What does it cost to align the spins of Gd⁴⁰⁺?

Gd⁴⁰⁺ (chromium-like gadolinium) has 24 electrons and a fixed nucleus, with H = Σᵢ(−½∇ᵢ² − 64/rᵢ) + W (continuum, nonrelativistic, atomic units), where W sums 1/rᵢⱼ over 276 pairs. Bound the lowest energy E(S) at total spin S = 0, 2, 4, 5, 7, 9, 11 and 12, and compare it with the ground state's, E₀.

Bounds, including those on the percentage cost of full polarization, are rounded outwards (lower ones down, upper ones up). Gaps and percentages come from the printed numbers.

The Hartree–Fock determinant [Ar] 3d⁶ ⁵D gives E₀ ≤ −9656. A multiplet of spin S or more has a component with 12 + S electrons up and 12 − S down, which fill levels separately. Without W, shell n holds n² of each at −2048/n²:

S | up, by shell | down, by shell | Σ 1/(2n²) | E(S) ≥
0 | 1 + 4 + 7 | 1 + 4 + 7 | 25/9 | −11378
2 | 1 + 4 + 9 | 1 + 4 + 5 | 25/9 | −11378
4 | 1 + 4 + 9 + 2 | 1 + 4 + 3 | 131/48 | −11179
5 | 1 + 4 + 9 + 3 | 1 + 4 + 2 | 779/288 | −11080
7 | 1 + 4 + 9 + 5 | 1 + 4 | 85/32 | −10880
9 | 1 + 4 + 9 + 7 | 1 + 2 | 79/32 | −10112
11 | 1 + 4 + 9 + 9 | 1 | 73/32 | −9344
12 | 1 + 4 + 9 + 10 | 0 | 29/16 | −7424

This already excludes S ≥ 11 for the ground state. Smearing the 24 electrons to Gaussians of width s lowers their repulsion, and their difference from a screening charge (charges q shaped like exp(−r²/a²)) has a positive Coulomb energy. Dropping that square gives Onsager's inequality W ≥ Σᵢu(rᵢ) − D, with u(r) = maxₛ[Σq erf(r/√(a² + s²))/r − 1/(√(2π)s)] and D = ΣΣqq′/√(π(a² + a′²)). That leaves independent electrons, whose lowest levels we add up. In −½∇² − 64/r + u with no condition on the spin, (q, a) = (1.9, 0.024), (6.7, 0.072), (15.2, 0.2) gives D ≤ 1661.25 and, per electron, the lower bounds 1s² −1828.18, 2s² −357.34, 2p⁶ −345.70, 3s² −129.76, 3p⁶ −124.69, 3d⁶ −115.50, so E₀ ≥ −8145.90 − 1661.25 ≥ −9808.

Refitting the screening for each S, and taking a determinant of that spin, brackets each excitation energy:

S | determinant | E(S) ≤ | E(S) ≥ | E(S) − E₀
0 | [Ar] 3d⁶ | −9655 | −9808 | 0 to 153
2 | [Ar] 3d⁶ | −9656 | −9808 | 0 to 152
4 | [Ne] 3s² 3p⁵ 3d⁵ 4s 4p | −9550 | −9695 | 0 to 258
5 | [Ne] 3s² 3p⁴ 3d⁵ 4s 4p² | −9490 | −9632 | 24 to 318
7 | [Ne] 3s 3p³ 3d⁵ 4s 4p³ 4d | −9362 | −9496 | 160 to 446
9 | 1s² 2s² 2p⁴ 3s 3p³ 3d⁵ 4s 4p³ 4d³ | −8784 | −8899 | 757 to 1024
11 | 1s² 2s 2p³ 3s 3p³ 3d⁵ 4s 4p³ 4d⁵ | −8177 | −8272 | 1384 to 1631
12 | 1s 2s 2p³ 3s 3p³ 3d⁵ 4s 4p³ 4d⁵ 4f | −6372 | −6444 | 3212 to 3436

Here are the certificates for four of these rows. For S = 4, (q, a) = (1.7, 0.023), (6, 0.066), (11.2, 0.17), (5.1, 0.35) and D ≤ 1587.95 (the unrounded sum of self-energies near 50.1, 218, 294, 29.6 and cross terms near 165, 125, 27.9, 416, 96.9, 166). For S = 5, (q, a) = (1.7, 0.023), (6, 0.066), (10.8, 0.17), (5.5, 0.37) and D ≤ 1552.61 (the unrounded sum of self-energies near 50.1, 218, 274, 32.6 and cross terms near 165, 121, 28.5, 401, 99.1, 165). For S = 9, (q, a) = (1.7, 0.023), (4.2, 0.065), (8.6, 0.15), (9.5, 0.38) and D ≤ 1315.03 (the unrounded sum of self-energies near 50.1, 108, 197, 94.7 and cross terms near 117, 109, 47.9, 249, 117, 226). For S = 12, (q, a) = (2.4, 0.042), (8.1, 0.13), (13.4, 0.35) and D ≤ 1052.27 (the unrounded sum of self-energies near 54.7, 201, 205 and cross terms near 161, 103, 328). Lower bounds on the filled levels:

subshell | S = 4 | S = 5 | S = 9 | S = 12
1s | 1↑ 1↓ −1831.99 | 1↑ 1↓ −1834.27 | 1↑ 1↓ −1857.32 | 1↑ −1901.91
2s | 1↑ 1↓ −361.16 | 1↑ 1↓ −363.08 | 1↑ 1↓ −377.22 | 1↑ −396.00
2p | 3↑ 3↓ −349.55 | 3↑ 3↓ −351.56 | 3↑ 1↓ −367.43 | 3↑ −389.63
3s | 1↑ 1↓ −132.10 | 1↑ 1↓ −133.17 | 1↑ −139.28 | 1↑ −145.52
3p | 3↑ 2↓ −127.16 | 3↑ 1↓ −128.29 | 3↑ −134.96 | 3↑ −142.08
3d | 5↑ −118.36 | 5↑ −119.67 | 5↑ −127.34 | 5↑ −135.38
4s | 1↑ −66.81 | 1↑ −67.22 | 1↑ −69.43 | 1↑ −71.51
4p | 1↑ −64.63 | 2↑ −65.06 | 3↑ −67.43 | 3↑ −69.76
4d | empty | empty | 3↑ −64.03 | 5↑ −66.48
4f | empty | empty | empty | 1↑ −62.23

So E(4) ≥ −8106.84 − 1587.95 ≥ −9695, E(5) ≥ −8079.25 − 1552.61 ≥ −9632, E(9) ≥ −7583.47 − 1315.03 ≥ −8899 and E(12) ≥ −5390.88 − 1052.27 ≥ −6444. As −9632 > −9656, every ground state of Gd⁴⁰⁺ has S ≤ 4. S = 4 is not excluded: its determinant is 106 above the best one, but its gap is 145. Between neighbouring rows the bounds prove E(7) < E(9), E(9) < E(11) and E(11) < E(12).

Each gap, split by evaluating the steps in the determinant, against its exchange energy X (uncertified):

S | gap | smearing loss | dropped square | the rest | X | gap/X
0 | 153 | 68 | 82 | 3 | 167 | 0.92
2 | 152 | 68 | 82 | 2 | 168 | 0.90
4 | 145 | 64 | 79 | 2 | 163 | 0.89
5 | 142 | 63 | 78 | 1 | 162 | 0.88
7 | 134 | 58 | 74 | 2 | 162 | 0.83
9 | 115 | 50 | 64 | 1 | 151 | 0.76
11 | 95 | 40 | 53 | 2 | 146 | 0.65
12 | 72 | 26 | 44 | 2 | 131 | 0.55

From S = 0 to 12 the antiparallel pairs, which no Fermi hole keeps apart, go from 144 to 0, and the smearing loss from 41% to 20% of X. Full polarization costs between 33.2% and 35.1% of the total binding energy.